How much frustration a ferromagnet on the J₁–J₂–J₃ triangular lattice survives, J = (−1, −1, J₃)

Spins 1/2 sit on the infinite J₁–J₂–J₃ triangular lattice. Its 2D cell has one site (A), and A(1,0) is A shifted by (1,0) cells. Each cell's nine bonds form three symmetry classes:
class 1, J₁ = −1: A–A(1,0), A–A(0,1), A–A(1,−1) (first neighbours, making a connected net)
class 2, J₂ = −1: A–A(1,1), A–A(2,−1), A–A(1,−2) (second neighbours, making separate nets)
class 3, J₃ > 0: A–A(2,0), A–A(0,2), A–A(2,−2) (third neighbours, making separate nets)
H = Σ J Sᵢ·Sⱼ counts each bond once, with ħ = 1. Bound J₃*, the largest J₃ at which the fully polarized state is a ground state.

Bounds are rounded outwards (lower ones down, upper ones up), and a tiny safety margin can shift even round values. Gaps and percentages come from the printed bounds.

Let p₁, p₂, p₃ average the singlet projector Π = 1/4 − S·S by class. A cell's energy exceeds the polarized state's by 3p₁ + 3p₂ − 3J₃p₃. Three spins obey aΠ₁₂ + bΠ₂₃ ≥ Π₁₃/(1/a + 1/b) for a, b > 0, like conductances in series. The path A–A(2,−1)–A(2,0) spans a class-3 bond. Sharing each ferromagnetic coupling among that path's symmetry copies gives 1 to its one class-1 bond and 1 to its one class-2 bond. So J₃* ≥ 1/(1 + 1) = 1/2.

To test magnons of long wavelength, tilt the spins by small angles proportional to u = 0 on A, growing by 0 and 1 per cell along the axes. A bond's Π is then proportional to (Δu)², and by class Σ(Δu)² is 2 × 1² = 2, 2 × 1² + 2² = 6 and 2 × 2² = 8. So J₃* ≤ (2 + 6)/8 = 1.

Each of these optimized states lies below the polarized one for J₃ over its entry, by interval arithmetic.
state | J₃* ≤
three unentangled spins, repeated by (1,1) (1,−2), with p₃ = 0.38 | 1.001
one 15-site cluster, repeated by (3,−3) (1,4), with p₃ = 0.40 | 0.960
one 15-site cluster joined by three 4-site gates, repeated by (3,−3) (1,4), with p₃ = 0.41 | 0.946
A search for compact bound states of three or four magnons found none that beats one magnon. With two magnons, the best state found gains less than 0.001 on one magnon.

Spread the coefficients of 3p₁ + 3p₂ − 3J₃p₃ over a cluster to make an operator W, perhaps with added terms whose weights cancel over equivalent places. If W ≥ 0, then summing its symmetry copies shows that no state lies below the polarized one, so J₃* ≥ J₃. Here are six of 50 clusters tried with tuned weights, each the best trade-off of bound and simplicity in its size range, except II, picked as a weaker contrast:
I, a 5-site simplex: A, A(1,0), A(−1,0), A(0,−1), A(1,−2)
II, A with six of its 18 neighbours: A, A(1,0), A(−1,0), A(0,1), A(0,−1), A(1,−1), A(−1,1)
III, a tetrahedron with four of its 26 neighbours: A, A(1,0), A(0,1), A(1,1), A(2,0), A(1,−1), A(−1,1), A(0,2)
IV, a 6-site simplex with five of its 30 neighbours: A, A(1,0), A(−1,0), A(0,−1), A(1,−1), A(1,−2), A(−1,−2), A(−1,−1), A(0,−2), A(−1,1), A(2,−2)
V, A with twelve of its 18 neighbours: A, A(1,0), A(−1,0), A(0,1), A(0,−1), A(1,−1), A(−1,1), A(1,1), A(−1,−1), A(2,−1), A(−2,1), A(1,−2), A(−1,2)
VI, a 5-site simplex with ten of its 30 neighbours: A, A(1,0), A(−1,0), A(0,1), A(0,−1), A(1,−1), A(−1,1), A(1,1), A(−1,−1), A(2,−2), A(−2,2), A(2,−1), A(−2,1), A(1,−2), A(−1,2)
The table has the best J₃ at which a search by Newton's method certified each, to 0.001, with the number of free weights in brackets.
cluster | sites | equal weights | tuned weights | added pair terms | added four-site terms | gap relative to 0.946 | seconds
I | 5 | 0.466 | 0.677 (3) | none free | 0.684 (4) | 28% | 0.2
II | 7 | 0.469 | 0.499 (1) | none free | none free | 47% | 0.1
III | 8 | 0.570 | 0.708 (6) | none free | 0.731 (26) | 23% | 1
IV | 11 | 0.672 | 0.761 (21) | 0.761 (25) | not run | 20% | 4
V | 13 | 0.707 | 0.788 (5) | none free | not run | 17% | 5
VI | 15 | 0.699 | 0.795 (19) | 0.797 (26) | not run | 16% | 43

At J₃ = 0.78, number the sites of V from 1 to 13 and share out these weights evenly:
Π, class 1, total 3: 0.1 over 1–2, 1–3, 1–4, 1–5, 1–6, 1–7; 1 over 2–4, 2–6, 3–5, 3–7, 4–7, 5–6; 1.9 over 2–8, 2–10, 3–9, 3–11, 4–8, 4–13, 5–9, 5–12, 6–10, 6–12, 7–11, 7–13
Π, class 2, total 3: 0.2 over 1–8, 1–9, 1–10, 1–11, 1–12, 1–13; 2.5 over 2–5, 2–7, 3–4, 3–6, 4–6, 5–7; 0.3 over 8–10, 8–13, 9–11, 9–12, 10–12, 11–13
Π, class 3, total −2.34: −0.74 over 2–3, 4–5, 6–7; −1.6 over 2–12, 2–13, 3–12, 3–13, 4–10, 4–11, 5–10, 5–11, 6–8, 6–9, 7–8, 7–9
Interval Cholesky factorization proves W ≥ 0.0043 outside the polarized multiplet, where it vanishes, so J₃* ≥ 0.78. The table's 0.788 comes from a separate certificate at that J₃, with the weights tuned to seven decimals.

The best lower bound is the table's entry for VI with added pair terms, whose certificate isn't printed. So 0.797 ≤ J₃* ≤ 0.946. Cluster VI closes 67% of the distance from 0.5 to 0.946. The softest single magnon found would put the threshold at 1.000, which the state of one 15-site cluster joined by three 4-site gates proves too high by at least 0.054.